Seven quantum particles joined as a network of 10 bonds: bounds from springs

Seven distinguishable particles of mass 1, except that numbers 6 and 7 have mass 2, move in the two-dimensional continuum at zero total momentum. They are bonded along 14, 15, 16, 24, 25, 34, 35, 37, 45, 67, and H = Σpᵢ²/2mᵢ + Σ_bonds v(r), with ħ = 1. Bound the ground-state energy E for v = −1/r and v = r⁶.

Bounds are rounded outwards (lower ones down, upper ones up), and the constants in their formulas in the safe direction. Percentages come from the printed numbers.

If the kinetic energy is at least Σap², with each p conjugate to its bond, then E is at least the sum of the lowest levels e(a) of ap² + v. The naive split divides each particle's 1/2m equally among its bonds. Any springs kr²/2 on the bonds give a split that wastes nothing: if their ground state has ⟨r²⟩ = D on a bond, then a = kD²/2 and p = Σₗ⟨rₗ·r⟩pₗ/⟨r²⟩ (optimized Hall–Post). In the tables D, a and e are rounded down in turn, and sums count each bond of a row. For k = 1 the normal modes' z = ω² solve (z − 5)(2z² − 9z + 8)(2z³ − 17z² + 37z − 18) = 0, and are 0.684, 1.22, 2.45, 3.28, 5, 5.36, so Σω = ΣD ≈ 9.86.
bonds | naive a | D | a
14, 15, 34, 35 | 1/6 + 1/8 = 7/24 | 0.99872 | 0.49872
16, 37 | 1/6 + 1/8 = 7/24 | 0.99183 | 0.49186
24, 25 | 1/4 + 1/8 = 3/8 | 1.06506 | 0.56717
45 | 1/8 + 1/8 = 1/4 | 0.89442 | 0.39999
67 | 1/8 + 1/8 = 1/4 | 0.85749 | 0.36764

For v = −1/r, scaling gives e(a) = −1/a. The best springs obey k ∝ 1/D^(3/2), solved by iteration (0.07 s) and rounded.
bond | naive e | e at k = 1 | tuned k | D | a | e
14 (×4) | −3.429 | −2.006 | 0.58 | 1.3003 | 0.4903 | −2.040
16 (×2) | −3.429 | −2.034 | 0.62 | 1.2432 | 0.4791 | −2.088
24 (×2) | −2.667 | −1.764 | 0.45 | 1.5383 | 0.5324 | −1.879
45 | −4.000 | −2.501 | 0.69 | 1.1566 | 0.4615 | −2.167
67 | −4.000 | −2.721 | 1 | 0.9038 | 0.4084 | −2.449
Summing over bonds gives E ≥ −33.908 (naive), −20.842 (k = 1) and −20.710 (tuned k). Parabolas α + 1.83 kr²/2 that touch v lie above it, so envelope theory gives Σα + Σω ≤ −15.517 + 7.645 × √1.83, and E ≤ −5.175. A Gaussian with variances sD has ⟨H⟩ ≤ 1.9113/s − 11.149/√s, so E ≤ −16.258 at s = 0.118. Write it as exp(−ρ²/4s). Any function of this hyperradius ρ sees at most −0.63710∇² − 36.147/ρ in 12 dimensions, the operator that reproduces those terms, so E ≤ −16.949.
Thus −20.710 ≤ E ≤ −16.949. Relative to the best upper bound, the three splits fall short by 100%, 23% and 22%, and the envelope misses by 69%. Tuning the springs closes 3% of the gap left at k = 1.

For v = r⁶, scaling gives e(a) ≥ 2.60938 a^(3/4). The best springs obey k ∝ D², solved by iteration (0.07 s) and rounded.
bond | naive e | e at k = 1 | tuned k | D | a | e
14 (×4) | 1.035 | 1.5485 | 0.93 | 1.04293 | 0.50578 | 1.5649
16 (×2) | 1.035 | 1.5325 | 0.92 | 1.04076 | 0.49826 | 1.5474
24 (×2) | 1.250 | 1.7053 | 1 | 1.08021 | 0.58342 | 1.7419
45 | 0.922 | 1.3124 | 0.78 | 0.95130 | 0.35293 | 1.1948
67 | 0.922 | 1.2319 | 0.77 | 0.95338 | 0.34993 | 1.1871
Summing over bonds gives E ≥ 10.554 (naive), 15.2139 (k = 1) and 15.2201 (tuned k). Parabolas α + 2.65 kr²/2 that touch v lie below it, so envelope theory gives Σα + Σω ≥ −5.118 + 9.431 × √2.65, and E ≥ 10.234. A Gaussian with variances sD has ⟨H⟩ ≤ 2.3579/s + 529.96 s³, so E ≤ 16.021 at s = 0.196. Functions of its hyperradius see at most −0.78597∇² + 0.19716 ρ⁶ in 12 dimensions, so E ≤ 15.751.
Thus 15.2201 ≤ E ≤ 15.751. Relative to the best upper bound, the three splits fall short by 33%, 3.4% and 3.4%, and the envelope misses by 35%. Tuning the springs closes 1% of the gap left at k = 1.